A waveguide of width 3 with three bulges

x | 0 | 6 | 10 | 13 | 17 | 18 | 21 | 23 | 24
ceiling | 3 | 2 | 6 | 4 | 6 | 6 | 8 | 8 | 7
floor | 0 | 1 | 2 | 1 | 1 | 2 | 3 | 4 | 4

Two hard walls run straight between these heights, and level beyond them. Bound the eigenvalues λₙ of −∇² below the continuum.

Bounds are rounded outwards (lower ones down, upper ones up), and all levels with the potential V are rounded down. Gaps and percentages come from the printed numbers, and those over 300% keep two significant digits.

The continuum's edge is π²/9 = 1.096623. A cross-section of width w costs at least V = π²/w², so the lowest level of −f″ + Vf is a lower bound. Trial states f(x) times the local transverse ground state instead see W = V + (π²(a² + ab + b²)/3 + (a − b)²/4)/w², where a and b are the floor's and ceiling's slopes. So every level of −f″ + Wf is an upper bound (Born–Huang).

x | w | a, b | Ww²
0 to 6 | 3 to 1 | 1/6, −1/6 | 109π²/108 + 1/36 = 9.989
6 to 10 | 1 to 4 | 1/4, 1 | 23π²/16 + 9/64 = 14.33
10 to 13 | 4 to 3 | −1/3, −2/3 | 34π²/27 + 1/36 = 12.46
13 to 17 | 3 to 5 | 0, 1/2 | 13π²/12 + 1/16 = 10.75
17 to 18 | 5 to 4 | 1, 0 | 4π²/3 + 1/4 = 13.41
18 to 21 | 4 to 5 | 1/3, 2/3 | 34π²/27 + 1/36 = 12.46
21 to 23 | 5 to 4 | 1/2, 0 | 13π²/12 + 1/16 = 10.75
23 to 24 | 4 to 3 | 0, −1 | 4π²/3 + 1/4 = 13.41

At the energy edge − κ², the solution that decays on the left starts with f′/f = κ. By Sturm, a level lies lower exactly if f has a node or ends with f′/f < −κ. In unit steps, integrate with each step's least V at κ = 0.77, and with its largest W at κ = 0.59. The integration carries unrounded values.

to x | w there | least V | f′/f | largest W | f′/f
1 | 8/3 | 1.097 | 0.770 | 1.405 | 0.761
2 | 7/3 | 1.388 | 0.912 | 1.835 | 1.003
3 | 2 | 1.813 | 1.118 | 2.497 | 1.297
4 | 5/3 | 2.467 | 1.382 | 3.596 | 1.672
5 | 4/3 | 3.553 | 1.734 | 5.619 | 2.199
6 | 1 | 5.552 | 2.240 | 9.989 | 3.038
7 | 7/4 | 3.223 | 1.668 | 14.328 | 3.685
8 | 5/2 | 1.579 | 1.100 | 4.679 | 2.005
9 | 13/4 | 0.934 | 0.752 | 2.293 | 1.292
10 | 4 | 0.617 | 0.499 | 1.357 | 0.865
11 | 11/3 | 0.617 | 0.411 | 0.926 | 0.569
12 | 10/3 | 0.734 | 0.452 | 1.121 | 0.598
13 | 3 | 0.888 | 0.566 | 1.384 | 0.752
14 | 7/2 | 0.806 | 0.555 | 1.195 | 0.689
15 | 4 | 0.617 | 0.433 | 0.878 | 0.490
16 | 9/2 | 0.487 | 0.290 | 0.672 | 0.274
17 | 5 | 0.395 | 0.136 | 0.531 | 0.030
18 | 4 | 0.395 | 0.020 | 0.838 | 0.114
19 | 13/3 | 0.526 | 0.041 | 0.779 | 0.129
20 | 14/3 | 0.453 | −0.010 | 0.663 | 0.036
21 | 5 | 0.395 | −0.124 | 0.572 | −0.146
22 | 9/2 | 0.395 | −0.273 | 0.531 | −0.451
23 | 4 | 0.487 | −0.398 | 0.672 | −0.987
24 | 3 | 0.617 | −0.469 | 1.490 | −1.918

The first ends above −0.77 with no node, so no level is below 0.5037. The second ends below −0.59, so λ₁ ≤ 0.7486. These and finer steps give these levels, where with V only the first is a bound:

step | levels with V | with W
1 | 0.5081, 0.6927, 0.8669, 1.0366 | 0.7433, 0.9369
1/4 | 0.5460, 0.7392, 0.9344, 1.0863 | 0.6828, 0.8604
1/32 | 0.5582, 0.7545, 0.9566, 1.096303 | 0.6670, 0.8416

Cutting off a lead 1.5 widths down with a Robin wall of coefficient κ leaves a tail that costs at least its threshold minus κ². So λₙ is at least the smaller of that and the cut region's n-th level, which finite elements bound by Lehmann–Goerisch. The same functions, with tails that decay at the rate κ, give upper bounds. Binding is the edge minus the upper bound.

n | κ | lower | upper | binding/edge | gap/binding
1 | 0.6704 | 0.646975 | 0.646978 | 41.0% | 0.00067%
2 | 0.5383 | 0.806757 | 0.806760 | 26.4% | 0.0010%
3 | 0.1842 | 1.06262 | 1.06265 | 3.10% | 0.088%

Neumann cuts at x = 0 and 24 leave level 4 at or above 1.180, so exactly three levels lie below the edge. Of the binding energies of the first three, in steps of 1/32, V gives 120%, 118% and 410%, and W gives 96%, 88% and nothing. The stepped V also has one spurious level.